Ground-state bootstrap of coupled anharmonic modes

On the whole of ℝ², with ħ = 1, H = ½(p_x² + p_y²) + V and
  V = x² + 0.1x⁴ + 0.5y² + y⁴ + 0.5x³ + 0.5xy³.
Bound the ground energy E₀ on both sides.

Bounds, including derived ones, are rounded outwards (lower ones down, upper ones up). Widths and growth factors come from the printed numbers, and keep two significant digits.

The partial derivatives of V are
  V_x = 0.4x³ + 0.5y³ + 1.5x² + 2x
  V_y = 1.5xy² + 4y³ + y
Stationarity, ⟨[H, O]⟩ = 0, gives
  O = xp_x: ⟨p_x²⟩ = 0.4⟨x⁴⟩ + 0.5⟨xy³⟩ + 1.5⟨x³⟩ + 2⟨x²⟩
  O = yp_y: ⟨p_y²⟩ = 1.5⟨xy³⟩ + 4⟨y⁴⟩ + ⟨y²⟩
  O = p_x: 0.4⟨x³⟩ + 0.5⟨y³⟩ + 1.5⟨x²⟩ + 2⟨x⟩ = 0
  O = p_y: 1.5⟨xy²⟩ + 4⟨y³⟩ + ⟨y⟩ = 0
So E₀ = ⟨ε⟩, with ε = 0.3x⁴ + 1.5xy³ + 3y⁴ + 1.25x³ + 2x² + y².

Every state has ⟨O†O⟩ ≥ 0, and the ground state also has ⟨O†[H, O]⟩ ≥ 0, as O cannot lower its energy. For O = ∂_x + W, with a polynomial W, these are ⟨P⟩ ≥ 0 and ⟨N⟩ ≥ 0, where
  P = xV_x + W² − W_x, N = ½V_xx − 2WV_x + 0.5|∇W|², and likewise in the other variables.

From below:
  O = ∂_x + 0.2 + 1.3x + 0.1y + 0.3x² + 0.1y²: P₁ = 0.49x⁴ + 0.06x²y² + 0.5xy³ + 0.01y⁴ + 2.28x³ + 0.06x²y + 0.26xy² + 0.02y³ + 3.81x² + 0.26xy + 0.05y² − 0.08x + 0.04y − 1.26
  O = ∂_y + 1.4y: P₂ = 1.5xy³ + 4y⁴ + 2.96y² − 1.4
  ε − 0.5P₁ − 0.5P₂ = 0.055x⁴ − 0.03x²y² + 0.5xy³ + 0.995y⁴ + 0.11x³ − 0.03x²y − 0.13xy² − 0.01y³ + 0.095x² − 0.13xy − 0.505y² + 0.04x − 0.02y + 1.33
This equals 1.24 + vᵀGv, where the positive pivots of G's Gaussian elimination show that it is a sum of squares:
  v = (y², xy, x², y, x, 1), G = [0.995, 0.25, −0.071, −0.005, −0.087, −0.27; 0.25, 0.112, 0, 0.022, −0.026, −0.075; −0.071, 0, 0.055, 0.011, 0.055, 0.01; −0.005, 0.022, 0.011, 0.035, 0.01, −0.01; −0.087, −0.026, 0.055, 0.01, 0.075, 0.02; −0.27, −0.075, 0.01, −0.01, 0.02, 0.09], pivots ≈ 1.0, 0.049, 0.043, 0.024, 0.0055, 0.0048
Hence E₀ ≥ 1.24.

From above:
  O = ∂_x + 1.4x: N₃ = −1.12x⁴ − 1.4xy³ − 4.2x³ − 5x² + 1.5x + 1.98
  O = ∂_y + 2.5y: N₄ = −7.5xy³ − 20y⁴ + 1.5xy + y² + 3.625
  −ε − 0.44N₃ − 0.24N₄ + 0.17V_x = 0.1928x⁴ + 0.916xy³ + 1.8y⁴ + 0.666x³ + 0.085y³ + 0.455x² − 0.36xy − 1.24y² − 0.32x − 1.7412
This equals −2.03 + vᵀGv:
  v = (y², xy, x², y, x, 1), G = [1.8, 0.458, −0.068, 0.0425, −0.015, −0.63; 0.458, 0.136, 0, 0.015, 0.0156, −0.162; −0.068, 0, 0.1928, −0.0156, 0.333, −0.0707; 0.0425, 0.015, −0.0156, 0.02, −0.018, 0; −0.015, 0.0156, 0.333, −0.018, 0.5964, −0.16; −0.63, −0.162, −0.0707, 0, −0.16, 0.2888], pivots ≈ 1.8, 0.019, 0.17, 0.016, 0.0025, 0.017
Hence E₀ ≤ 2.03.

Give weight 1 to x and y and weight 2 to each momentum. Both conditions, for all O up to a total weight, and stationarity, for products of two such O, form a semidefinite program in the moments. Its least and greatest ⟨H⟩ bound E₀, and its duals are checked exactly. The width between the bounds is relative to the zero-point energy, E₀ − min V ≈ 1.46.

constraints | free moments | lower | upper | width | seconds
⟨V⟩ with position moments only | 14 | −0.0001 | none | — | 0.01
weight 2, without ⟨O†[H, O]⟩ ≥ 0 | 11 | 1.28 | none | — | 0.02
weight 2 (8 operators) | 17 | 1.28 | 1.90 | 0.42 | 0.03
weight 3 (16 operators) | 35 | 1.4607 | 1.481 | 0.014 | 0.1
weight 4 (30 operators) | 52 | 1.463241 | 1.46356 | 2.2×10⁻⁴ | 0.4
weight 5 (50 operators) | 85 | 1.46325394 | 1.46325418 | 1.6×10⁻⁷ | 2

Trial states give E₀ ≤ 1.4685 (Hartree product) and E₀ ≤ 1.46325396 (44 oscillator states a variable). The bootstrap's upper bound passes the first at weight 4.

With constraints left out at weight 4, each bound's distance from the opposite end of the best interval, [1.46325394, 1.46325396], grows by the factor in brackets:

restriction | lower | upper
no product of two momenta | 1.463197 (×4.4) | 1.46363 (×1.2)
⟨O†O⟩ only without momenta | 1.23 (×18000) | 1.511 (×160)
⟨O†[H, O]⟩ ≥ 0 only to weight 3, stationarity kept | 1.4612 (×160) | 1.481 (×58)
⟨O†O⟩ only to weight 3 | 1.4619 (×100) | 1.4681 (×16)
no O of weight 4 acts on x | 1.4619 (×100) | 1.4659 (×8.6)

The same constraints bound other means. The further columns are uncertified.

mean of | certified at weight 4 | a loose optimum at weight 2, without ⟨O†[H, O]⟩ ≥ 0 | Hartree product state
x | [−0.28805, −0.28753] | −0.33 | −0.28
y | [0.02727, 0.02754] | 0.033 | 0.026
x² | [0.49745, 0.49833] | 0.55 | 0.49
y² | [0.26138, 0.26179] | 0.34 | 0.26
xy | [−0.03264, −0.03247] | −0.030 | −0.0074
x⁴ | [0.8305, 0.8345] | 0.49 | 0.80
p_x² | [0.62993, 0.63049] | 0.57 | 0.63

The covariance of x and y is in [−0.02480, −0.02453], so they are anticorrelated. The variance of y is at least 0.26, so the dipole sum rule makes its polarizability at least 4 × 0.26² ≥ 0.270. The harmonic approximation min V + ½Σω, with min V ≈ 0 and ω ≈ 1, 1.41, gives 1.205, which is provably too low.